Free energy of a spin-3/2 Heisenberg cluster of five sites

Quantum spins a, b, c, d, e of size 3/2 have H = ΣJ S·S′ = −(a·b + c·d) + a·e + b·e + c·e + d·e. With ħ and Boltzmann's constant 1, bound F = −T ln Z at T = 4.

Bounds are rounded outwards (lower ones down, upper ones up), and the gaps between them come from the printed numbers.

There are 4⁵ = 1024 states. With X = S(S + 1) = 15/4, the means mₙ of Hⁿ over them are m₁ = 0, m₂ = ΣJ²XX′/3 = (2×(15/4)² + 4×(15/4)²)/3 = 225/8 and, with two triangles, abe and cde, m₃ = (2/3)ΣΠ(JX) − ΣJ³XX′/6 = (2/3)(−2×3375/64) − (225/8)/6 = −75. Exact integer traces give the next ones as 66885/32, −122475/8, 33117195/128, −184711905/64.

Adding angular momenta, −a·b ≥ −9/4, e·(a + b + c + d) ≥ −21/2 and −c·d ≥ −9/4, so H ≥ −15. Likewise −a·b ≤ 15/4, e·(a + b + c + d) ≤ 9 and −c·d ≤ 15/4, so H ≤ 33/2.

Z/1024 is the mean over the spectrum of φ(x) = exp(−(1/4)x), whose derivatives alternate in sign. A Gauss, Radau or Lobatto rule replaces the spectrum by a few weighted nodes with the same first K moments. It fixes none, one or both of those two ends as nodes, and the others are the roots of an orthogonal polynomial. By Hermite's remainder it overestimates Z if it has a node at −15, and otherwise underestimates it.
K = 2: Radau gives (1/9) φ(−15) + (8/9) φ(15/8) ≈ 4.725 + 0.556, so F ≥ −34.383.
   Radau gives (242/267) φ(−75/44) + (25/267) φ(33/2) ≈ 1.3879 + 0.0015, so F ≤ −29.041.
K = 3: Lobatto gives 0.07549 φ(−15) + 0.8845 φ(125/234) + 0.03999 φ(33/2) ≈ 3.2099 + 0.7739 + 0.0006, so F ≥ −33.256.
   Gauss, from the roots of 24x² + 64x − 675, gives 0.37809 φ(−6.8017) + 0.6219 φ(4.135) ≈ 2.0705 + 0.2212, so F ≤ −31.043.
K = 4: Radau, from the roots of 5020x² − 5372x − 106015, gives 0.031857 φ(−15) + 0.48841 φ(−4.0915) + 0.47973 φ(5.1616) ≈ 1.355 + 1.358 + 0.132, so F ≥ −31.909.
   Radau, from the roots of 23050x² + 113053x − 560350, gives 0.2915 φ(−7.959) + 0.6969 φ(3.054) + 0.01160 φ(33/2) ≈ 2.132 + 0.325 + 0.0002, so F ≤ −31.321.
K = 5: Lobatto, from the roots of 1172042x² + 663863x − 25776419, gives 0.0261546 φ(−15) + 0.420995 φ(−4.9814) + 0.548825 φ(4.4150) + 0.00402498 φ(33/2) ≈ 1.112 + 1.463 + 0.182 + 7×10⁻⁵, so F ≥ −31.783.
   Gauss, from the roots of x³ + 6.93838x² − 55.8143x − 120.142, gives 0.110844 φ(−11.0152) + 0.52078 φ(−1.8426) + 0.3684 φ(5.919) ≈ 1.7405 + 0.8255 + 0.0839, so F ≤ −31.623.
K = 6: Radau, from the roots of x³ + 1.1013x² − 49.568x + 3.1286, gives 0.01718 φ(−15) + 0.21122 φ(−7.6415) + 0.48737 φ(0.063211) + 0.2842 φ(6.477) ≈ 0.7305 + 1.4269 + 0.4797 + 0.0563, so F ≥ −31.690.
   Radau, from the roots of x³ + 9.1403x² − 45.015x − 173.67, gives 0.085191 φ(−11.717) + 0.4815 φ(−2.771) + 0.4319 φ(5.348) + 0.001385 φ(33/2) ≈ 1.594 + 0.963 + 0.113 + 2×10⁻⁵, so F ≤ −31.654.

Twenty traces took 0.4 s. Gaps are relative to −T ln 1024 − F, which is 3.95 at the last row's midpoint.
K | F ≥ | F ≤ | gap
6 | −31.690 | −31.654 | 0.91%
7 | −31.6831 | −31.6770 | 0.15%
8 | −31.6798 | −31.6785 | 0.033%
9 | −31.67953 | −31.67938 | 0.0038%
10 | −31.679443 | −31.679420 | 0.00058%
11 | −31.6794386 | −31.6794361 | 6.3×10⁻⁵%
For the lower bound at K = 6, the bond-by-bond floor −39/2 gives −31.716.

The susceptibility has χT = tr M²e^(−H/T)/Z, with M = ΣSᶻ. The same rules bound that trace, on the spectrum weighted by M², and it is divided by the opposite bound on Z. The mean of M² over all states is ΣX/3 = 25/4, that of M²H is (2/9)ΣJXX′ = 25/4, and higher powers of H give 5825/32, −4235/16, 1717325/128, −5932145/64. With K = 12:
T | F ≥ | F ≤ | χT ≥ | χT ≤
16 | −111.828 | −111.827 | 5.885 | 5.886
8 | −57.371 | −57.370 | 5.624 | 5.625
4 | −31.680 | −31.679 | 5.582 | 5.583
2 | −21.146 | −21.145 | 6.501 | 6.503
1 | −17.53 | −17.51 | 7.51 | 7.72